Sturmian bounds for HeH₇⁸⁺ as a centred hexagonal pyramid

Nucleus 1 (charge 2) is at (0,0,0); nuclei 2–7 (charge 1) are at height z = 0, 3 from the z axis, at azimuths 0°, 60°, …, 300°; nucleus 8 (charge 1) is at (0,0,1.8). They are held fixed. An electron in ℝ³, at distances r₁, …, r₈ from them, has H = −½Δ − 2/r₁ − 1/r₂ − … − 1/r₈ in atomic units. We enclose its ground energy E.

Bounds are rounded outwards (lower ones down, upper ones up), and the ratios Mv/v up for E's lower bound and down for its upper one. Gaps and percentages of −E come from the printed bounds.

The point group C₆v makes the sites within {2–7} equivalent. The table gives the distances Rᵢⱼ, the potential of the other charges Zⱼ, and ⟨H⟩ (rounded up) in each nucleus's own 1s orbital. Distances, overlaps and matrices are shown rounded, but used unrounded.
site | to 1 | to 2 | to 3 | to 4 | to 5 | to 6 | to 7 | to 8 | Σ Zⱼ/Rᵢⱼ | 1s energy
1 | 0 | 3 | 3 | 3 | 3 | 3 | 3 | 1.8 | 2.56 | −4.55
2 | 3 | 0 | 3 | 5.20 | 6 | 5.20 | 3 | 3.50 | 2.17 | −2.65
8 | 1.8 | 3.50 | 3.50 | 3.50 | 3.50 | 3.50 | 3.50 | 0 | 2.83 | −3.23
Site 1 gives E ≤ −4.55, and merging all 9 units of charge gives E ≥ −40.5.

In the inner product of −½Δ + k²/2, k/rᵢ = Σₙ Pᵢₙ/n, where Pᵢₙ projects on the n² Sturmians of shell n about site i (hydrogen orbitals, all with exponent k). So H ≥ −k²/2 exactly when K = Σ ZᵢPᵢₙ/n is at most k (Birman–Schwinger). Past shell N, replacing 1/n by 1/(N+1) raises K and gives a lower bound on E, while replacing it by 0 gives an upper bound. As Σₙ Pᵢₙ = 1, either leaves a finite matrix.

For N = 1, K ≤ 4.5 + ½Σ ZᵢPᵢ₁, and that sum's nonzero eigenvalues are those of Mᵢⱼ = S(Rᵢⱼ)Zⱼ, with the overlap S(R) = (1+kR)e^(−kR). For a positive v, the top one lies between the least and greatest (Mv)ᵢ/vᵢ (Collatz–Wielandt). At k = 5.6, S(1.8) = 0.00046 and the rest are under 0.0005. With v = 1 the greatest ratio is 2.001. So K ≤ 4.5 + 2.001/2 ≤ 5.6, and E ≥ −15.68.
For the upper bound, K ≥ Σ ZᵢPᵢ₁. At k = 2, S(1.8) = 0.126, S(3) = 0.017, S(3.50) = 0.0073 and the rest are under 0.0005. Here are M, with its columns summed over equivalent sites, and a v:
M | 1 | 2–7 | 8 | v | Mv/v
1 | 2 | 0.104 | 0.126 | 4 | 2.031
2 | 0.035 | 1.035 | 0.007 | 0 | –
8 | 0.251 | 0.044 | 1 | 1 | 2.005
So K reaches 2.005 ≥ 2, and E ≤ −2.

More shells, with k tuned, give these bounds in interval arithmetic. Only functions invariant under C₆v are needed, as the ground state is positive.
N | functions | tail 9/(N+1) | lower | upper | gap/(−E) | time
1 | 3 | 9/2 | −15.2 | −2.0 | 290% | 30 ms
2 | 10 | 3 | −9.39 | −2.30 | 156% | 30 ms
3 | 22 | 9/4 | −7.05 | −2.73 | 95% | 20 ms
4 | 40 | 9/5 | −5.86 | −3.21 | 58% | 30 ms
6 | 98 | 9/7 | −4.92 | −4.10 | 18% | 50 ms
8 | 198 | 1 | −4.71 | −4.39 | 7.0% | 0.1 s
12 | 562 | 9/13 | −4.62 | −4.50 | 2.6% | 0.5 s
16 | 1218 | 9/17 | −4.588 | −4.541 | 1.0% | 2.8 s
19 | 1950 | 9/20 | −4.581 | −4.551 | 0.66% | 7.0 s
From N = 12 to 19 the gap falls like N^−3.0. The upper bound passes site 1's −4.55 by N = 19. An uncertified Ritz calculation in 389 Gaussians gives −4.568.

A cut only misprices the weight beyond it. Here, uncertified, are the N = 19 trial state's weights ⟨Pᵢₙ⟩ in percent, the Gaussians' ⟨1/rᵢ⟩ = −∂E/∂Zᵢ, and the same derivative of the N = 2 lower bound.
site | n=1 | 2 | 3 | 4 | 5 | 6 | 7 | 8 | n>8 | ⟨1/rᵢ⟩ | at N=2
1 | 82.2 | 15.9 | 1.6 | 0.2 | 0.1 | <0.1 | <0.1 | <0.1 | <0.1 | 1.98 | 4.33
2 | <0.1 | 0.1 | 1.3 | 6.6 | 18.9 | 27.0 | 17.6 | 7.4 | 21.1 | 0.333 | 1.44
8 | 1.8 | 8.5 | 24.9 | 32.4 | 15.0 | 5.2 | 3.4 | 2.1 | 6.7 | 0.589 | 1.44
So ⟨−½Δ⟩ ≈ −4.568 + 2×1.98 + 6×0.333 + 0.589 ≈ 2.0. Cutting only some sites from 12 shells to 2 drops the lower bound from −4.611 to −8.592 for {2–7} (87% of −E), −4.847 for {8} (5.2%) and −4.612 for {1} (0.022%).